The quadrupole moment Θ_xx of 2-borylpyrrole from density matrices under an energy cap

2-Borylpyrrole, C₄H₆BN, is the planar ring NH–C(BH₂)–CH–CH–CH, numbered 1 to 5 in that order, with B6 on C2. The ring atoms lie on a circle in the yz plane, with z pointing from its centre to N1 and numbers increasing from +z towards +y, and outside bonds are radial (120° angles within substituents). It has N1–C2 = 1.39, C2–C3 = 1.41, C3–C4 = 1.41, C4–C5 = 1.40, C5–N1 = 1.35, C2–B6 = 1.51, N–H = 1.01, B–H = 1.19 and C–H = 1.09 Å. Ĥ is the Coulomb Hamiltonian of 6 π electrons (36 more are frozen) in 6 orbitals: π₁² π₂² π₃² of Hartree–Fock (RHF) in cc-pVDZ, and the 3 virtual π combinations closest to the STO-3G space. Its rounded integrals define a finite-basis problem, not the continuum one. Energies are in mEh, with totals counted from E(RHF) = −234.097 Eh. The Fock levels are π₁ −572 (48% on N1), π₂ −355 (35% on C3), π₃ −306 (38% on C2), π₄ 173 (53% on B6), π₅ 328 (34% each on C4 and C5) and π₆ 403 (36% on C2). Percentages are uncertified weights of orbitals on atoms and, below, of vectors in excitations i → a of the RHF determinant (only the largest are listed).

ψ is the lowest of 175 ¹A′ states (in Cs), and A is the quadrupole moment Θ_xx, ½Σq(3x² − r²) over all charges q, about the centre of nuclear charge (in ea₀²). Operators are projected on these states. Enclose ⟨A⟩ in ψ by semidefinite programs over the 372 elements of the one- and two-electron density matrices, given the electron number N, the spin S and an upper bound U on the energy. Bounds are rounded outwards. Widths are taken from the printed bounds; other table entries, intermediate steps and diagnostics use unrounded values.

The one-electron matrix of A has the rounded eigenvalues −0.42, 1.22, 1.35, 2.79, 3.67, 7.82, and the nuclei and frozen electrons add −12.10. Filling the unrounded ones from either end with 3 pairs gives A₋ = −7.8 ≤ A ≤ A₊ = 16.5. Shell by shell, RHF gives −12.101 (nuclei and frozen electrons) + 2×0.841 (π₁) + 2×1.571 (π₂) + 2×1.633 (π₃) ≈ −4.01. Every state has ⟨O†O⟩ ≥ 0 for O ~ aa (D), a†a† (Q) and a†a (G), and ⟨O†O + OO†⟩ ≥ 0 for aaa (T1) and a†aa (T2). For O ~ a†a that keep its spin and spatial symmetry, the eigenstate ψ also obeys 15 Brillouin equations ⟨[Ĥ, O]⟩ = 0 (B) and, being the lowest, stability, ⟨[O†, [Ĥ, O]]⟩ ≥ 0 (St). So ⟨A⟩ lies between the extremes of A over all density matrices that pass these tests and have ⟨Ĥ⟩ ≤ U; no gap is needed. With U = −46.54, from full CI, verified dual solutions give these intervals, whose widths are in units of 0.186, the distance from RHF's −4.011 to the uncertified true −3.825:
conditions | largest block | seconds | energy ≥ | ⟨A⟩ | width
D and occupations ≤ 2 | 21 | 0.47 | −1092 | [−7.8, 12.1] | 110
DQ | 21 | 0.64 | −112 | [−5.2, 0.7] | 32
DQG | 36 | 1.4 | −52.4 | [−4.4, −2.9] | 8.1
DQG + B | 36 | 1.4 | −52.4 | [−3.97, −3.32] | 3.5
DQG + T1 + T2 | 216 | 27 | −46.66 | [−3.92, −3.72] | 1.1
DQG + T1 + T2 + B | 216 | 27 | −46.66 | [−3.857, −3.785] | 0.39

B removes 57% of the DQG width. It cannot raise the energy bound, since the relaxed set is closed under orbital rotations. T1 and T2 take the distance from that bound to U from 5.86 to 0.12, for which a square-root law predicts a width of 1.5×√(0.12/5.86) ≈ 0.21; it is 0.2. Keeping occupations between 0 and 2, DQG + B gives [−4.1, −2.7] without D, [−4.05, −3.07] without Q and [−4.2, 0.4] without G.

On states of this N and S, with the squares O†O sorted by O's spin, the DQG certificates read, with rounded multipliers, A + 4.4 ⪰ 0.0483(U − Ĥ) + squares, whose mean in ψ includes 26% from singlet G, 21% from triplet G and 19% from triplet Q; and −2.9 − A ⪰ 0.0730(U − Ĥ) + squares, whose mean in ψ includes 28% from triplet G, 24% from singlet G and 20% from singlet D. DQG's extreme one-electron density matrices (uncertified) differ most in:
element | of A | at the minimum | in ψ | at the maximum
π₃–π₆ | 1.47 | −0.081 | 0.007 | 0.099
π₃–π₄ | 0.5 | −0.053 | −0.004 | 0.100
π₃–π₅ | 0.83 | −0.044 | 0.017 | 0.082
π₂–π₅ | 0.75 | −0.047 | −0.002 | 0.042
The minimum has |⟨[Ĥ, O]⟩| = 100 for the rotation of π₃ into π₆, and a violated doublet T2 condition, led by a†(π₅) a(π₅) a(π₂). The maximum has |⟨[Ĥ, O]⟩| = 89 for the rotation of π₃ into π₆, and a violated doublet T2 condition, led by a†(π₂) a(π₂) a(π₄).

Looser caps give these intervals, beside the extremes over genuine states under the same cap:
cap U | all ¹A′ states (uncertified) | DQG | DQG + B | DQG + B + St
none | – | [−7.8, 16.5] | [−4.2, 15.5] | [−4.1, 7.6]
0 (RHF) | [−5.2, −1.4] | [−5.3, −0.9] | [−4.2, −2.0] | [−4.1, −2.0]
−45.1 (CISD) | [−4.14, −3.47] | [−4.5, −2.8] | [−4.00, −3.26] | [−4.00, −3.26]
−46.54 (full CI) | [−3.853, −3.797] | [−4.4, −2.9] | [−3.97, −3.32] | [−3.97, −3.32]

Under the RHF cap, DQG + B gives a narrower interval than perfect knowledge of which density matrices belong to states would. With no cap, B and St leave 48% of DQG's interval, and B alone 81%. The RHF value, −4.0105, is first excluded by DQG + B, and DQG + T1 + T2 + B proves that correlation in this space raises ⟨A⟩ by 0.153 to 0.226 ea₀². ⟨A⟩ is negative, as DQG is the first to prove.